Lower bounds from spin-reflection positivity for the trivinylmethyl radical in the Pariser–Parr–Pople model

The molecule is C₇H₉, with the SMILES [CH2]C=C(C=C)C=C. Its seven carbons, numbered in that order, have one π orbital each, and the six bonds are 1–2–3–4–5, 6–7 and 3–6. The Hamiltonian is H = −t Σ hᵢⱼ + U Σ nᵢ↑nᵢ↓ + Σ Vᵢⱼ(nᵢ − 1)(nⱼ − 1), where hᵢⱼ = Σσ (c†ᵢσ cⱼσ + h.c.) hops along a bond. Here t = 2.4 eV and U = 11.26 eV. The geometry is idealized as flat, with bonds of 1.4 Å and 120° angles; 1–2–3–4, 6–3–4–5 and 2–3–6–7 are trans. The last sum has each pair of atoms once. At r Å apart, Vᵢⱼ is Ohno's form U/√(1 + (Ur/14.4)²) rounded to 0.01 eV, which at the shortest distances gives 7.59 eV at 1.40 Å, 5.25 eV at 2.425 Å and 4.68 eV at 2.80 Å.

E(M) is the lowest energy of this finite lattice model with seven π electrons and Sᶻ = M, that is, with total spin at least M. We certify these energies and the spin gap.

Bounds are rounded outwards (lower ones down, upper ones up), unless marked ≈. Differences and percentages come from the printed numbers.

Atoms 1, 3, 5 and 7 form one sublattice, against three in the other, and we start from half the difference, M = 1/2. Exchange particles and holes for the down spins, with a sign on one sublattice. A state becomes a 35×35 matrix W, indexed by the occupations a of four up electrons and b of four down holes. H acts as L(W) = TW + WT + D∘W, where T is the spinless hopping, ∘ multiplies entries, and D(a, b) = ½Σᵢⱼ Vᵢⱼ(aᵢ − bᵢ)(aⱼ − bⱼ) with Vᵢᵢ = 11.26 eV. Moving one electron from atom 1 to 2 costs D = 11.26 − 7.59 = 3.67 eV. The matrix V has no eigenvalue below 1.89 eV, so the cross term −a·Vb is minus a Gram matrix.

Replacing a Hermitian W by |W| can't raise that term and changes no other, so some lowest state has W₀ ⪰ 0 (Lieb). If W ≻ 0 and L(W) ⪰ eW, then E(1/2) tr(W₀W) = tr(W₀L(W)) ≥ e tr(W₀W). This matrix form of Barta's bound needs only 35×35 factorizations for 1,225 amplitudes. The Hückel levels are ±4.800, ±2.400 (twice) and 0 eV. W = 1 has L(W) = 2T, so the lowest four give e ≈ 2×(−9.600) = −19.200 eV. The best determinant found gives −12.58082 eV and a converged Lanczos vector −13.46847 eV. Errors below are measured from the latter, as shares of the correlation energy between the two, 0.88765 eV.

The matrix exp(−βT) is a projected spin-density-wave state, and multiplying its entries by exp(−gD), a Jastrow factor, keeps it positive (β and g are in 1/eV). With tr W² = 1 and δ = 10⁻⁷ added to the diagonal, the largest e and the Rayleigh quotient bracket E(1/2) (a dash is below −100):

β | g = 0 | g = 0.02 | g = 0.05 | g = 0.07 | g = 0.1
0.3 | [−17.3, −12.1] | [−14.8, −12.0] | [−14.6, −11.6] | [−14.8, −11.3] | [−15.1, −10.7]
0.5 | [–, −12.85] | [−41, −13.00] | [−15.5, −13.04] | [−14.02, −12.97] | [−14.34, −12.71]
0.7 | [–, −12.70] | [−76, −13.00] | [−26, −13.26] | [−15.9, −13.32] | [−14.30, −13.24]
1.5 | [–, −12.2] | [–, −12.62] | [−43, −13.08] | [−29, −13.26] | [−21.4, −13.371]
3 | [–, −12.1] | [–, −12.54] | [−55, −13.01] | [−51, −13.21] | [−54, −13.34]
10 | [–, −12.0] | [–, −12.53] | [–, −13.01] | [–, −13.21] | [–, −13.34]

The best lower bound here, at β = 0.5 and g = 0.07, errs by 62%, and the best upper bound, at β = 1.5 and g = 0.1, by 11%. The latter state's own lower bound is worse than that of W = 1. Lanczos vectors grown from W = 1 needn't be positive, so δ is tuned for their lower bounds.

steps | least eigenvalue of W | δ | E(1/2) ≥ | error | E(1/2) ≤ | error
4 | −0.03 | 0.1 | −14.67 | 135% | −12.184 | 145%
8 | −0.006 | 0.03 | −13.98 | 58% | −13.436 | 3.7%
12 | 10⁻⁴ | 0.003 | −13.498 | 3.3% | −13.46830 | 0.019%
16 | 3×10⁻⁴ | 3×10⁻⁴ | −13.4762 | 0.87% | −13.46846 | 0.0011%

After 43 Lanczos steps, W's eigenvalues begin 0.943, 0.182, 0.182, 0.150 and 0.082. With δ = 10⁻⁷ it proves −13.46848 ≤ E(1/2) ≤ −13.46847 eV, in 0.02 s. Other sectors go the same way.

M | size of W | free electrons | E(M) ≥ | E(M) ≤ | E(M) − E(M − 1)
1/2 | 35 | −19.200 | −13.4685 | −13.4684 | –
3/2 | 21 | −14.400 | −10.1032 | −10.1031 | [3.3652, 3.3654]
5/2 | 7 | −9.600 | −6.6684 | −6.6683 | [3.4347, 3.4349]
7/2 | 1 | 0.000 | 0.0000 | 0.0000 | [6.6683, 6.6684]

So the ground state is a doublet, and the lowest state of higher spin is 3.3652 to 3.3654 eV above it, against 4.800 eV for free electrons.